Raising a lower bound a few Pauli strings at a time: 10 electrons in 8 orbitals of the molecule [NH2][GeH2][NH2]

The molecule GeH₆N₂ (SMILES [NH2][GeH2][NH2], with its heavy atoms numbered from the left). Bond lengths in Å: Ge–N3 1.81; N3–H8, N3–H9 1.01. We keep 10 electrons in 8 delocalized RHF/def2-SVP orbitals, named by their main parts, and freeze the other 42. Filled in the mean field: 1 = σ(N3–H8) + σ(N3–H9) + σ(Ge–N3), 2 = σ(N3–H8) − σ(N3–H9), 3 = σ(N3–H8) + σ(N3–H9) − σ(Ge–N3), 4 = sp(N1), 5 = sp(N3). Empty: 6 = σ*(Ge–N3), 7 = σ*(Ge–N3) + σ*(N3–H8) + σ*(N3–H9), 8 = σ*(N3–H8) − σ*(N3–H9).

We keep only the states in which each of the orbital pairs (1, 6), (2, 8) and (3, 7) holds one up and one down electron. Orbitals 4 and 5 stay full. Each electron is then a qubit, which is 0 in the first orbital of its pair and 1 in the second. Qubits 1, 2 and 3 are the pairs' up electrons, and 4, 5 and 6 their down electrons. Leaving out states can only raise the energy, so a lower bound for these qubits is not one for the whole active space. In Pauli strings, with rounded coefficients in millihartree and without its constant or any very small terms, H is defined as the average of this sum and its image under the exchange of qubits 1 ↔ 4, 2 ↔ 5 and 3 ↔ 6:
83 X1 − 1116 Z1 − 108 X2 − 824 Z2 − 75 X3 − 795 Z3 − 36 X1X2 − 3 X1Z2 + 33 Y1Y2 + 11 Z1X2 − 41 Z1Z2 − 42 X1X3 − 22 X1Z3 + 42 Y1Y3 + 21 Z1X3 − 43 Z1Z3 + 53 X1X4 − 45 X1Z4 + 48 Z1Z4 − 122 X1X5 + 5 X1Z5 + 31 Z1X5 + 10 Z1Z5 − 88 X1X6 − 18 X1Z6 + 62 Z1X6 − 27 Z1Z6 + 60 X2X3 + 12 X2Z3 − 9 Y2Y3 − 18 Z2X3 − 16 Z2Z3 + 130 X2X5 − 2 X2Z5 + 9 Z2Z5 + 144 X2X6 + 56 X2Z6 + 77 X3X6 + 8 X3Z6 + 36 Z3Z6

E₀ is the lowest eigenvalue of this H. Its energy is linear in the moments, the expectation values of Pauli strings. As H is real, we can take the state to be real, so that strings with an odd number of Y's have moment zero. We also average the state over the exchange, so that a string and its image have the same moment. Minimizing ⟨H⟩ over all values of the moments that meet a chosen set of necessary conditions is a semidefinite program, and gives a lower bound (the moment or sum-of-squares hierarchy, or bootstrap).

The conditions that we impose are:
- Box bounds: every moment is within ±1.
- The square O†O has ⟨O†O⟩ ≥ 0 for every real combination O of the operators in a chosen basis, so that their moment matrix ⟨A†B⟩ is positive semidefinite. The basis can hold 1 and any string on one or two qubits, times i if it has an odd number of Y's. Products follow from X² = Y² = Z² = 1, XY = iZ, YZ = iX and ZX = iY. A moment enters the program when it first appears in H or in a condition, so a larger basis can bring new unknowns. So we test a candidate on the known part of its matrix, leaving out the operators whose products with it are new moments.

This H is small enough to diagonalize, so we do that first. To make a trial state, we take the main kets of the exact lowest state, and optimize and round their amplitudes. This trial state, which we don't normalize, gives an upper bound. Its kets give the qubits in order, with Z = 1 on 0 and Z = −1 on 1.
ψ = 1000|000000⟩ − 71|010010⟩ − 41|001001⟩ − 39|001010⟩ − 39|010001⟩ + 28|010100⟩ + 28|100010⟩ − 21|100100⟩ + 21|001100⟩ + 21|100001⟩ + 17|101000⟩ + 17|000101⟩ + 11|110000⟩ + 11|000110⟩ − 10|011000⟩ − 10|000011⟩ + 5|011011⟩ + 3|100000⟩ + 3|000100⟩ + 3|110110⟩ − 3|011110⟩ − 3|110011⟩ − 2|111010⟩ + 2|101110⟩ + 2|110101⟩ + 2|101101⟩ − 2|011101⟩ − 2|101011⟩ − 2|010111⟩ − |111001⟩ − |001111⟩
Its energy is U ≈ −2786.388, and its correlation energy, counted from its first ket, is 27. By the gap we mean U minus the lower bound, and by a gain or loss a rise or fall of the lower bound. We also use E₀ to judge our progress and decide when to stop.

We start with these operators in the basis:
Basis: 1, X1, iY1, Z1, X2, iY2, Z2, X3, iY3, Z3, X4, iY4, Z4, X5, iY5, Z5, X6, iY6, Z6
The bound is then −2790.15.

At each step we look for single operators or small groups that would rule out the current minimizer, and shortlist them, mainly by cheap estimates that use ψ. We try each candidate by solving again, and keep the one that raises the bound most per operator. Those that we show or work through are picked afterwards: the winner, and a sample that favours large gains and violations. Choices are made before rounding, and ties or very near ties are broken arbitrarily. Gains, losses and computed bounds follow from the rounded gaps, so a very small gain or loss shows as zero. Moments, matrix entries, weights and other diagnostics are each rounded from unrounded values, so they can disagree in the last digits, or show as zero when small. Numbers are computed in floating point unless they are called proved. Proved bounds are rounded outwards, and the windows between them come from the printed numbers, as do percentages. By the minimizer we mean the optimal moments, taken near their analytic centre if they aren't unique.

The dual solution is a certificate: it writes ⟨H⟩ as the bound plus nonnegative terms, such as weighted squares. A term's slack is its value in ψ, so the slacks add up to the gap and show where the bound, or ψ, falls short. In a tight certificate, an operator's square can therefore have a large weight only if the operator nearly annihilates ψ. A certificate's split into squares isn't unique, so squares that we quote in different places can come from different splits. If a square averages to −v at the minimizer, forcing it up to zero should raise the bound by about kv²/2, where k is its stiffness. A new operator often gains more than that, since it allows other squares too. One extra solve gives the stiffness of every square: 1/k = gᵀ(∇²Φ)⁻¹g, where g is the gradient of that average with respect to the independent moments, and Φ = −μ Σ log det is the interior-point solver's barrier, summed over the blocks and scalar inequalities, at the central path's point with μ = gap/200.

Step 1. The gap is 3.76. We try 30 candidates, and show 8.
Terms with most slack, taking at most one from each block: the square of Z3 + Z6 − 0.84 Z1 − 0.91 + … with weight 16 has 1.0.
(a) The minimizer has ⟨Z2Z5⟩ = 0.926 (0.99 in ψ), ⟨Z2⟩ = 0.981, ⟨X2X5⟩ = −0.15 and ⟨Y2Y5⟩ = 0.16. For O = iY2 + 0.5 X2 − 0.5 iY2Z5 + 0.2 X5,
⟨O†O⟩ = 1.54 − 2⟨Z2⟩ + 0.5⟨Z2Z5⟩ + 0.2⟨X2X5⟩ − 0.2⟨Y2Y5⟩ = 1.540 − 1.962 + 0.463 − 0.030 − 0.032 = −0.021, against 0.0087 in ψ.
Adding iY2Z5 would bring in 4 new moments, and give the enlarged matrix the lowest eigenvalue −0.019, whose eigenvector's square has stiffness 16000, which suggests a gain of 2.9. It gains 1.33.
(b) The minimizer has ⟨Z2Z3⟩ = 0.999 (0.977 in ψ) and ⟨Y2Y5⟩ = 0.160. For O = Z2 − Z3 + 0.2 iX2Y5,
⟨O†O⟩ = 2.04 − 2⟨Z2Z3⟩ − 0.4⟨Y2Y5⟩ = 2.040 − 1.998 − 0.064 = −0.022, against 0.028 in ψ.
Adding iX2Y5 would bring in 4 new moments, and give eigenvalue −0.034 and stiffness 4100, so we expect 2.4. It gains 1.03.
Gains from other candidates: Z1X5 → 1.21; X2Z4 → 1.21; iY2Z4 → 1.27; X2X5 → 0.86; iY2X5 → 1.03; Z2Z5 → 0.68.
We keep iY2Z5.

Step 2. The gap is 2.426. We try 30 candidates, and show 9.
The off-diagonal moments that lower the minimizer's energy most, relative to ψ, are ⟨X3X6⟩ = −0.098 (−0.079 in ψ; coefficient 77 in ⟨H⟩, counting every term with this moment), ⟨X2X6⟩ = −0.082 (−0.074 in ψ; coefficient 144 in ⟨H⟩), ⟨X1X5⟩ = 0.060 (0.052 in ψ; coefficient −122 in ⟨H⟩) and ⟨X1X4⟩ = −0.050 (−0.040 in ψ; coefficient 53 in ⟨H⟩).
The minimizer has ⟨Z1Z3⟩ = 0.999 (0.989 in ψ), ⟨X2X3⟩ = −0.01, ⟨X2X6⟩ = −0.08 and ⟨X3X6⟩ = −0.10. For O = X3 + iZ1Y3 + 0.1 X5 + 0.1 X6,
⟨O†O⟩ = 2.02 − 2⟨Z1Z3⟩ + 0.2⟨X2X6⟩ + 0.2⟨X3X6⟩ + 0.02⟨X2X3⟩ = 2.0200 − 1.9980 − 0.0160 − 0.0200 − 0.0002 = −0.0142, against 0.011 in ψ.
Adding iZ1Y3 would bring in 5 new moments, and give eigenvalue −0.0093 and stiffness 20000, so we expect 0.86. It gains 0.322.
Other candidates:
add | lowest eigenvector of the enlarged matrix | eigenvalue −v | eigenvector's square in ψ | k | kv²/2 | gain
X1Z2, X1Z5 | 0.7 iY1 + 0.5 X1 + 0.4 X1Z2 − 0.3 X1Z5 + … | −0.0064 | 0.0032 | 67000 | 1.4 | 0.626
iY1Z5 | 0.8 iY1 + 0.6 X1 − 0.2 iY1Z5 − 0.1 iY2Z5 + … | −0.0010 | 0.00076 | 100000 | 0.050 | 0.127
iZ2Y4, iY4Z5 | 0.7 X4 + 0.5 iY4 + 0.5 iY4Z5 − 0.3 iZ2Y4 + … | −0.0066 | 0.0031 | 64000 | 1.4 | 0.622
iX3Y6 | 0.6 Z3 + 0.6 Z6 + 0.1 iX3Y6 − 0.3 + … | −0.013 | 0.0065 | 8500 | 0.72 | 0.715
X3Z6 | 0.8 X3 + 0.5 iY3 − 0.4 X3Z6 − 0.1 iY6 + … | −0.0081 | 0.0017 | 29000 | 1.0 | 0.580
X3Z6, iY3Z6 | 0.5 iY3 − 0.5 iY3Z6 + 0.5 X3 − 0.5 X3Z6 + … | −0.030 | 0.0004 | 3000 | 1.4 | 0.642
Z3X6 | 0.8 X6 + 0.5 iY6 − 0.4 Z3X6 − 0.1 iY3 + … | −0.0082 | 0.0017 | 29000 | 1.0 | 0.580
Z3Z6 | 0.5 Z3 + 0.5 Z6 − 0.5 Z3Z6 − 0.5 | −0.020 | 0.0068 | 5800 | 1.2 | 0.371
We keep iX3Y6.

Step 3. The gap is 1.711. We try 30 candidates, and show 13.
(a) The minimizer has ⟨Z1Z3⟩ = 0.9962 (0.989 in ψ), ⟨X2X6⟩ = −0.083 and ⟨Y3Y6⟩ = 0.086. For O = Z1 − Z3 − 0.1 iY3X5 − 0.1 iX3Y6,
⟨O†O⟩ = 2.02 − 2⟨Z1Z3⟩ + 0.2⟨X2X6⟩ − 0.2⟨Y3Y6⟩ = 2.0200 − 1.9924 − 0.0166 − 0.0172 = −0.0062, against 0.010 in ψ.
Adding iY3X5 would bring in 4 new moments, and give eigenvalue −0.0093 and stiffness 14000, so we expect 0.61. It gains 0.513.
(b) The minimizer has ⟨Z1Z2⟩ = 0.9909 (0.981 in ψ) and ⟨Y2Y5⟩ = 0.146. For O = iY2Z4 − iY2Z5 + 0.15 X5,
⟨O†O⟩ = 2.0225 − 2⟨Z1Z2⟩ − 0.3⟨Y2Y5⟩ = 2.0225 − 1.9818 − 0.0438 = −0.0031, against 0.017 in ψ.
Adding iY2Z4 would bring in 5 new moments, and give eigenvalue −0.0056 and stiffness 63000, so we expect 1.0. It gains 0.313.
Gains from other candidates: X1Z2 and X1Z5 → 0.585; iY1Z2 and iY1Z5 → 0.583; Z1X2 → 0.385; Y1Y5 → 0.235; Z1Z6 → 0.186; iX2Y6 → 0.494; iY2X6 → 0.529; iX3Y5 → 0.532; Z3Z6 → 0.163; Z4X5 → 0.386; iZ4Y5 → 0.436.
We keep iX3Y5.

Step 4. The gap is 1.179. We try 35 candidates, and show 9.
Terms with most slack: the square of iY3 + 0.98 X3 + 0.97 Z4 − 1.01 + … with weight 47 has 0.62.
Off the diagonal, the energy is lowered most by ⟨X1X5⟩ = 0.060 (0.052 in ψ; coefficient −122 in ⟨H⟩), ⟨X1X6⟩ = 0.044 (0.039 in ψ; coefficient −88 in ⟨H⟩) and ⟨X1X4⟩ = −0.048 (−0.040 in ψ; coefficient 53 in ⟨H⟩).
add | eigenvector | −v | in ψ | k | kv²/2 | gain
iX1Y2, iY1X2 | 0.6 Z1 − 0.5 Z2 − 0.4 iX1Y2 + 0.4 iY1X2 + … | −0.0093 | 0.00084 | 19000 | 0.82 | 0.686
X1Z2, Z1X2, X2Z6 | 0.7 iY2 + 0.6 Z1X2 + 0.3 X1Z2 + 0.3 iY1 + … | −0.010 | 0.0007 | 9100 | 0.46 | 0.358
iZ1Y2 | 0.8 X2 + 0.6 iZ1Y2 + 0.2 iY2 + 0.1 X5 + … | −0.0050 | 0.0030 | 14000 | 0.18 | 0.235
iY1Z4 | 0.8 iY1 + 0.5 X1 − 0.3 iY1Z4 + 0.07 X4 + … | −0.0030 | 0.00070 | 79000 | 0.36 | 0.266
Z1X4, X4Z5 | 0.7 X4 + 0.6 iY4 − 0.3 Z1X4 + 0.3 X4Z5 + … | −0.0045 | 0.0021 | 83000 | 0.84 | 0.717
Z1Z4 | 0.5 Z1 + 0.5 Z4 − 0.5 Z1Z4 − 0.5 | −0.0089 | 0.0018 | 10000 | 0.40 | 0.186
iX2Y4 | 0.6 Z4 + 0.5 Z2 − 0.4 Z5 − 0.07 iX2Y4 + … | −0.0038 | 0.0044 | 47000 | 0.34 | 0.222
iY2X4 | 0.6 Z4 − 0.4 Z5 + 0.4 Z2 − 0.07 iY2X4 + … | −0.0039 | 0.0041 | 48000 | 0.37 | 0.271
iY2X5 | 0.6 Z5 − 0.5 Z4 − 0.4 Z1 + 0.1 iY2X5 + … | −0.0061 | 0.0042 | 3100 | 0.058 | 0.090
We keep Z1X4 and X4Z5. The new certificate has Z1X4 in the square of X4 + 0.98 iY4 − 0.14 iY1 − 0.06 Z1X4 + …, with weight 364.

Step 5. The gap is 0.462. We try 30 candidates, and show 10.
Off the diagonal, the energy is lowered most by ⟨X1X5⟩ = 0.0555 (0.0522 in ψ; coefficient −122 in ⟨H⟩), ⟨Z1X6⟩ = −0.005 (0.000 in ψ; coefficient 62 in ⟨H⟩) and ⟨X1X6⟩ = 0.0416 (0.0387 in ψ; coefficient −88 in ⟨H⟩).
add | eigenvector | −v | in ψ | k | kv²/2 | gain
iY1Z2, iY1Z5 | 0.7 iY1 + 0.6 X1 − 0.3 iY1Z5 + 0.3 iY1Z2 + … | −0.0022 | 0.0013 | 83000 | 0.20 | 0.110
iX1Y3, iY1X3 | 0.5 Z1 − 0.4 iX1Y3 + 0.4 iY1X3 − 0.4 Z3 + … | −0.0050 | 0.0016 | 17000 | 0.21 | 0.134
iX1Y5 | 0.6 Z1 + 0.5 Z5 − 0.4 Z2 − 0.06 iX1Y5 + … | −0.0036 | 0.0046 | 41000 | 0.27 | 0.050
iY1Z5 | 0.8 iY1 + 0.6 X1 − 0.2 iY1Z5 − 0.2 iY2Z5 + … | −0.0011 | 0.00068 | 100000 | 0.061 | 0.093
Z1X5 | 0.8 X5 + 0.5 iY5 − 0.3 Z1X5 − 0.09 Z1X4 + … | −0.0016 | 0.00069 | 64000 | 0.082 | 0.063
iZ1Y5 | 0.8 iY5 + 0.5 X5 − 0.3 iZ1Y5 − 0.2 X4 + … | −0.0021 | 0.00072 | 54000 | 0.12 | 0.090
iY2X4 | 0.6 Z4 + 0.4 Z2 − 0.4 Z1 − 0.06 iY2X4 + … | −0.0035 | 0.0046 | 39000 | 0.24 | 0.047
Z2X4 | 0.5 X4Z5 − 0.5 Z2X4 − 0.4 Z5 + 0.4 Z2 + … | −0.0086 | 0.010 | 140 | 0.005 | 0.099
iX3Y4 | 0.6 Z3 − 0.5 Z1 + 0.4 Z4 − 0.04 iX3Y4 + … | −0.0018 | 0.0039 | 60000 | 0.10 | 0.075
X3X5 | 0.6 iY4 − 0.5 X3X5 − 0.5 iX3Y5 + 0.4 X4 + … | −0.043 | 0.0077 | 2.4 | 0.002 | 0.003
We keep Z2X4.

Step 6. The gap is 0.363. We try 29 candidates, and show 7.
Terms with most slack: the square of Z3 − 0.5 Z1 − 0.45 iY6 − 0.66 + … with weight 42 has 0.18.
add | eigenvector | −v | in ψ | k | kv²/2 | gain
Z1X3 | 0.8 iY3 + 0.5 X3 + 0.3 Z1X3 − 0.07 iY6 + … | −0.00087 | 0.00078 | 45000 | 0.017 | 0.028
iZ1Y3 | 0.8 X3 + 0.4 iY3 + 0.3 iZ1Y3 − 0.2 Z1X4 + … | −0.00071 | 0.0016 | 40000 | 0.010 | 0.024
iX3Y4 | 0.8 Z3 − 0.4 Z1 − 0.04 iX3Y4 − 0.5 + … | −0.00094 | 0.0012 | 59000 | 0.026 | 0.063
iY3X4 | 0.7 Z3 − 0.5 Z1 − 0.04 iY3X4 − 0.4 + … | −0.0010 | 0.0017 | 18000 | 0.009 | 0.052
X3X5 | 0.6 iY4 + 0.5 X4 − 0.4 X3X5 − 0.4 iX3Y5 + … | −0.014 | 0.0050 | 5.0 | <0.001 | 0.001
Y3Y5 | 0.6 Y3Y5 − 0.6 iX3Y5 + 0.4 X4Z5 + 0.4 iY4 + … | −0.0094 | 0.0079 | 6.4 | <0.001 | 0.000
iY5X6 | 0.6 Z3 + 0.4 Z6 + 0.019 iY5X6 − 0.5 + … | −0.00030 | 0.0017 | 320000 | 0.014 | 0.019
We keep iX3Y4.

Step 7. The gap is 0.300. We try 29 candidates, and show 9.
add | eigenvector | −v | in ψ | k | kv²/2 | gain
X1Z2, iY1Z2 | 0.6 X1Z2 + 0.5 iY1Z2 + 0.3 Z3 − 0.2 Z5 + … | −0.0044 | 0.0030 | 800 | 0.008 | 0.034
iY1X3 | 0.8 Z3 − 0.2 Z4 − 0.023 iY1X3 − 0.6 + … | −0.00037 | 0.00071 | 230000 | 0.016 | 0.057
iY2Z4 | 0.6 X2 + 0.5 X4 + 0.4 iY4 + 0.3 iY2Z4 + … | −0.000080 | 0.00063 | 13000 | <0.001 | 0.003
Z2Z4 | 0.6 Z2Z4 − 0.5 X3 − 0.5 iY3 − 0.3 Z2 + … | −0.021 | 0.0029 | 0.92 | <0.001 | 0.009
X2Z5 | 0.5 X2Z5 + 0.5 iY2Z5 + 0.5 iY2 + 0.4 X2 + … | −0.0018 | 0.00038 | 9100 | 0.015 | 0.012
X2Z6 | 0.8 iY2 + 0.5 X2 + 0.2 X2Z6 + 0.2 X6 + … | −0.00041 | 0.00039 | 69000 | 0.006 | 0.016
X3X4 | 0.5 X3X4 + 0.5 iX3Y4 − 0.4 X5 − 0.4 iY5 + … | −0.039 | 0.0037 | 3.1 | 0.002 | 0.013
X3X5 | 0.6 iY4 − 0.5 X3X5 − 0.5 iX3Y5 + 0.4 X4 + … | −0.028 | 0.0065 | 6.7 | 0.003 | 0.003
iY3Z6 | 0.6 iY3 + 0.5 X3 + 0.4 X6 − 0.1 iY3Z6 + … | −0.00011 | 0.00018 | 930000 | 0.006 | 0.025
We keep iY1X3.

Step 8. The gap is 0.243. We try 29 candidates, and show 10.
Terms with most slack: the square of X4 + 0.94 iY4 − 0.91 X3 − 0.8 iY3 + … with weight 119 has 0.08.
add | eigenvector | −v | in ψ | k | kv²/2 | gain
Z1Z2 | 0.5 Z1Z2 − 0.5 X6 − 0.5 iY6 − 0.3 Z2 + … | −0.018 | 0.0026 | 2.2 | <0.001 | 0.001
X1X3 | 0.6 iY4 − 0.5 iY1X3 − 0.5 X1X3 + 0.3 X4 + … | −0.016 | 0.0006 | 8.2 | 0.001 | 0.011
X1X6, iY1X6 | 0.5 X1X6 + 0.5 iY1X6 − 0.4 iY2 − 0.4 X2 + … | −0.029 | 0.0018 | 7.3 | 0.003 | 0.014
X2Z5 | 0.5 X2Z5 + 0.5 iY2Z5 + 0.5 iY2 + 0.4 X2 + … | −0.0017 | 0.00030 | 12000 | 0.017 | 0.013
iZ3Y6 | 0.6 iY6 + 0.5 X6 + 0.4 X3 − 0.1 iZ3Y6 + … | −0.00010 | 0.00018 | 2500000 | 0.013 | 0.024
X3X4 | 0.5 X3X4 + 0.5 iX3Y4 − 0.4 X5 − 0.3 iY5 + … | −0.039 | 0.0039 | 2.5 | 0.002 | 0.024
iZ3Y4 | 0.5 X3 + 0.5 iY3 − 0.5 Z3 + 0.04 iZ3Y4 + … | −0.000022 | 0.00019 | 21000000 | 0.005 | 0.005
X3X5 | 0.6 iY4 − 0.5 X3X5 − 0.5 iX3Y5 + 0.4 X4 + … | −0.026 | 0.0057 | 5.4 | 0.002 | 0.003
Z3Z5 | 0.5 X1 + 0.5 iY1 + 0.4 Z3Z5 − 0.3 Z5 + … | −0.0041 | 0.00080 | 320 | 0.003 | 0.003
iY4Z5 | 0.7 X4Z5 + 0.5 iY4Z5 + 0.3 Z6 − 0.2 Z3 + … | −0.0079 | 0.0045 | 160 | 0.005 | 0.023
We keep iZ3Y6.

Step 9. The gap is 0.219. We try 30 candidates, and show 6.
add | eigenvector | −v | in ψ | k | kv²/2 | gain
iZ1Y4 | 0.7 Z1X4 + 0.6 iZ1Y4 + 0.3 Z5 − 0.2 Z3 + … | −0.0019 | 0.0015 | 1700 | 0.003 | 0.017
X1X6, iY1X6 | 0.5 X1X6 + 0.5 iY1X6 − 0.4 iY2 − 0.4 X2 + … | −0.032 | 0.0020 | 7.0 | 0.004 | 0.011
iZ2Y3, Z3Z4 | 0.6 Z3Z4 − 0.5 iZ2Y3 − 0.3 Z3 + 0.3 iY3 + … | −0.031 | 0.010 | 0.59 | <0.001 | 0.007
Z2Z3 | 0.6 X1 + 0.6 iY1 + 0.4 Z2Z3 − 0.3 Z2 + … | −0.0045 | 0.0010 | 340 | 0.003 | 0.002
X3X4 | 0.5 X3X4 + 0.5 iX3Y4 − 0.4 X5 − 0.3 iY5 + … | −0.047 | 0.0048 | 1.7 | 0.002 | 0.021
iY4Z5 | 0.7 X4Z5 + 0.5 iY4Z5 + 0.4 Z6 + 0.2 Z1 + … | −0.0084 | 0.0049 | 160 | 0.006 | 0.024
We keep iY4Z5. To see why iY4Z5 and X4Z5 go together, note that iY4Z5|000000⟩ = −X4Z5|000000⟩. So this ket of ψ is annihilated by iY4Z5 + X4Z5. Its square averages to 0.008 in ψ, against 1.0 for iY4Z5 alone. The new certificate has iY4Z5 in the square of X5 + 0.98 iY5 + 0.33 iY4Z5 + 0.32 X4Z5 + …, with weight 134.

Step 10. The gap is 0.195. We try 29 candidates, and show 6.
add | eigenvector | −v | in ψ | k | kv²/2 | gain
Z1Z5 | 0.6 Z1Z5 + 0.6 X6 + 0.3 iY6 + 0.3 iZ3Y6 + … | −0.033 | 0.0043 | 0.66 | <0.001 | 0.000
Z1X6 | 0.6 Z5 + 0.6 Z1X6 + 0.3 iY6 − 0.3 X6 + … | −0.030 | 0.0078 | 0.58 | <0.001 | 0.000
X2Z5 | 0.5 X2Z5 + 0.5 iY2 + 0.5 iY2Z5 + 0.5 X2 + … | −0.0015 | 0.00008 | 21000 | 0.024 | 0.010
Y3Y4 | 0.6 Z2X4 − 0.5 iX3Y4 + 0.5 Y3Y4 + 0.2 iY4Z5 + … | −0.024 | 0.0093 | 0.78 | <0.001 | 0.002
X3Z6, iY3Z6 | 0.5 X3 + 0.5 iY3 − 0.5 iY3Z6 − 0.5 X3Z6 + … | −0.00024 | 0.000036 | 72000 | 0.002 | 0.004
X4Z6 | 0.6 iY4 + 0.6 X4 − 0.3 X6 + 0.1 X4Z6 + … | −0.00017 | 0.00029 | 150000 | 0.002 | 0.023
We keep X4Z6. The new certificate has X4Z6 in the square of X4 + 0.99 iY4 + 0.06 iY2 + 0.04 X4Z6 + …, with weight 420.

Step 11. The gap is 0.172. We try 29 candidates, and show 8.
Terms with most slack: the square of X4 + 0.96 iY4 − 0.62 X3 − 0.51 iY3 + … with weight 190 has 0.054.
The minimizer has ⟨Z1Z3X6⟩ = 0.055 (0.00 in ψ; coefficient 0 in ⟨H⟩), ⟨Z1⟩ = 0.996, ⟨X3⟩ = −0.004, ⟨Z3⟩ = 0.992, ⟨Z1X6⟩ = −0.005 and ⟨X3Z6⟩ = −0.005. For O = X3X4 + iX3Y4 − 0.9 X4 + 0.9 X4Z6,
⟨O†O⟩ = 3.62 − 2⟨Z1⟩ − 1.8⟨X3⟩ + 1.8⟨X3Z6⟩ + 1.8⟨Z1X6⟩ − 1.8⟨Z1Z3X6⟩ − 1.62⟨Z3⟩ = 3.620 (diagonal) − 3.709 (cross terms) = −0.089, against 0.021 in ψ.
Adding X3X4 would bring in the new moments ⟨X1Y3Y6⟩ and ⟨X1X5X6⟩, and give eigenvalue −0.037 and stiffness 1.1, so we expect 0.001. It gains 0.016.
Gains from other candidates: Z1Z2 → 0.001; X1Z4 → 0.014; Z1X6 → 0.003; X2Z3 and Z2X3 → 0.012; X2Z5 → 0.009; Z3Z4 → 0.001; Z3X6 → 0.003.
We keep X3X4.

Step 12. The gap is 0.156. We try 29 candidates, and show 7.
add | eigenvector | −v | in ψ | k | kv²/2 | gain
X1Z4 | 0.5 Z3 + 0.4 X1Z4 − 0.4 Z1X4 − 0.3 Z6 + … | −0.0025 | 0.0010 | 1000 | 0.003 | 0.020
iZ2Y4 | 0.5 iZ2Y4 + 0.5 Z2X4 + 0.4 iX3Y4 + 0.4 X3X4 + … | −0.0022 | 0.00054 | 210 | 0.001 | 0.007
X2Z5 | 0.5 X2Z5 + 0.5 iY2 + 0.5 iY2Z5 + 0.5 X2 + … | −0.0012 | 0.00020 | 20000 | 0.014 | 0.010
iZ2Y6 | 0.7 X2 + 0.7 iY2 − 0.1 iY5 − 0.07 iZ2Y6 + … | −0.00010 | 0.00018 | 1700000 | 0.009 | 0.011
Z3X6 | 0.5 Z3X6 + 0.5 iY4 + 0.4 iZ3Y6 + 0.4 X4 + … | −0.0029 | 0.00045 | 520 | 0.002 | 0.008
iY4Z6 | 0.6 iY4Z6 + 0.6 X4Z6 + 0.3 iX3Y4 + 0.3 X3X4 + … | −0.0029 | 0.0010 | 270 | 0.001 | 0.003
Z4X6 | 0.5 Z4X6 + 0.5 X4Z6 + 0.3 Z1 + 0.3 iY6 + … | −0.0017 | 0.0014 | 2300 | 0.003 | 0.004
We keep X1Z4.

Step 13. The gap is 0.136. We try 29 candidates, and show 8.
add | eigenvector | −v | in ψ | k | kv²/2 | gain
X1X5 | 0.7 iY6 + 0.6 X6 − 0.2 X1 − 0.01 X1X5 + … | −0.000037 | 0.00012 | 1800000 | 0.001 | 0.002
iZ2Y5 | 0.6 X5 − 0.5 X2 − 0.4 iY2 + 0.2 iZ2Y5 + … | −0.00029 | 0.00023 | 130000 | 0.005 | 0.014
iZ2Y5, iZ2Y6 | 0.7 X5 + 0.5 iZ2Y5 − 0.2 X2 − 0.2 iY2Z5 + … | −0.00058 | 0.00035 | 26000 | 0.004 | 0.015
iZ2Y6 | 0.7 X2 + 0.6 iY2 − 0.1 iY5 − 0.07 iZ2Y6 + … | −0.00011 | 0.00019 | 1300000 | 0.008 | 0.012
X3X5 | 0.5 iX3Y4 + 0.5 X3X4 + 0.3 iY4Z5 + 0.2 X3X5 + … | −0.00056 | 0.00026 | 7700 | 0.001 | 0.004
X3X6 | 0.5 iX3Y6 + 0.4 X3X6 + 0.4 iX3Y4 + 0.4 X3X4 + … | −0.0028 | 0.0016 | 170 | 0.001 | 0.007
iY4Z6 | 0.5 iY4Z6 + 0.5 X4Z6 + 0.4 iX3Y4 + 0.4 X3X4 + … | −0.0038 | 0.00084 | 200 | 0.001 | 0.003
Z4Z6 | 0.6 iY3 + 0.6 X3 − 0.4 Z4Z6 + 0.3 Z6 + … | −0.0015 | 0.00065 | 780 | 0.001 | 0.001
We keep iZ2Y5.

With 14 operators added, the bound is −2786.510 and the gap is 0.122. We stop here, because little is left to gain in this way.

Putting every allowed operator into the basis would leave a gap of 0.055.

To see which of the first 12 choices still matter, we take each out of the final basis in turn:
operators | gain when added | loss if removed now
iY2Z5 | 1.33 | 0.005
iX3Y6 | 0.715 | 0.240
iX3Y5 | 0.532 | 0.265
Z1X4, X4Z5 | 0.717 | 0.112
Z2X4 | 0.099 | 0.080
iX3Y4 | 0.063 | 0.026
iY1X3 | 0.057 | 0.048
iZ3Y6 | 0.024 | 0.023
iY4Z5 | 0.024 | 0.027
X4Z6 | 0.023 | 0.019
X3X4 | 0.016 | 0.024
X1Z4 | 0.020 | 0.020

The sum-of-squares certificate for the conditions that we chose, rounded to rational numbers and verified in exact arithmetic, proves E₀ ≥ −2786.511. These are some of its main squares:
weight | operator | slack
468 | X4 + 0.99 iY4 − 0.16 X3 − 0.11 iY3 + … | 0.028
263 | X2 + 0.97 iY2 + 0.24 X5 + 0.23 iY5 + … | 0.014
192 | Z3 + 0.46 X3 + 0.46 iY3 − 0.88 + … | 0.035
170 | X5 + 0.92 iY5 + 0.24 iY4Z5 + 0.22 X3 + … | 0.008
90 | iY6 + 0.9 X6 + 0.46 X3 + 0.39 iY3 + … | 0.017
69 | X3 + 0.99 iY3 − 0.23 X1 − 0.16 iY1 + … | 0.014
Note that X4|000000⟩ = −iY4|000000⟩. So this ket of ψ is annihilated by X4 + iY4. Its square averages to 0.008 in ψ, against 1.0 for X4 alone.
Note that X2|000000⟩ = −iY2|000000⟩. So this ket of ψ is annihilated by X2 + iY2. Its square averages to 0.030 in ψ, against 1.0 for X2 alone.
Note that Z3|000000⟩ = |000000⟩. So this ket of ψ is annihilated by Z3 − 1. Its square averages to 0.016 in ψ, against 1.0 for Z3 alone.

With the trial state, we have proved −2786.511 ≤ E₀ ≤ −2786.388, a window of 0.123, or 0.46% of ψ's correlation energy. Our earlier diagonalization gave E₀ ≈ −2786.443, so the lower bound is off by 0.068 and the upper by 0.055.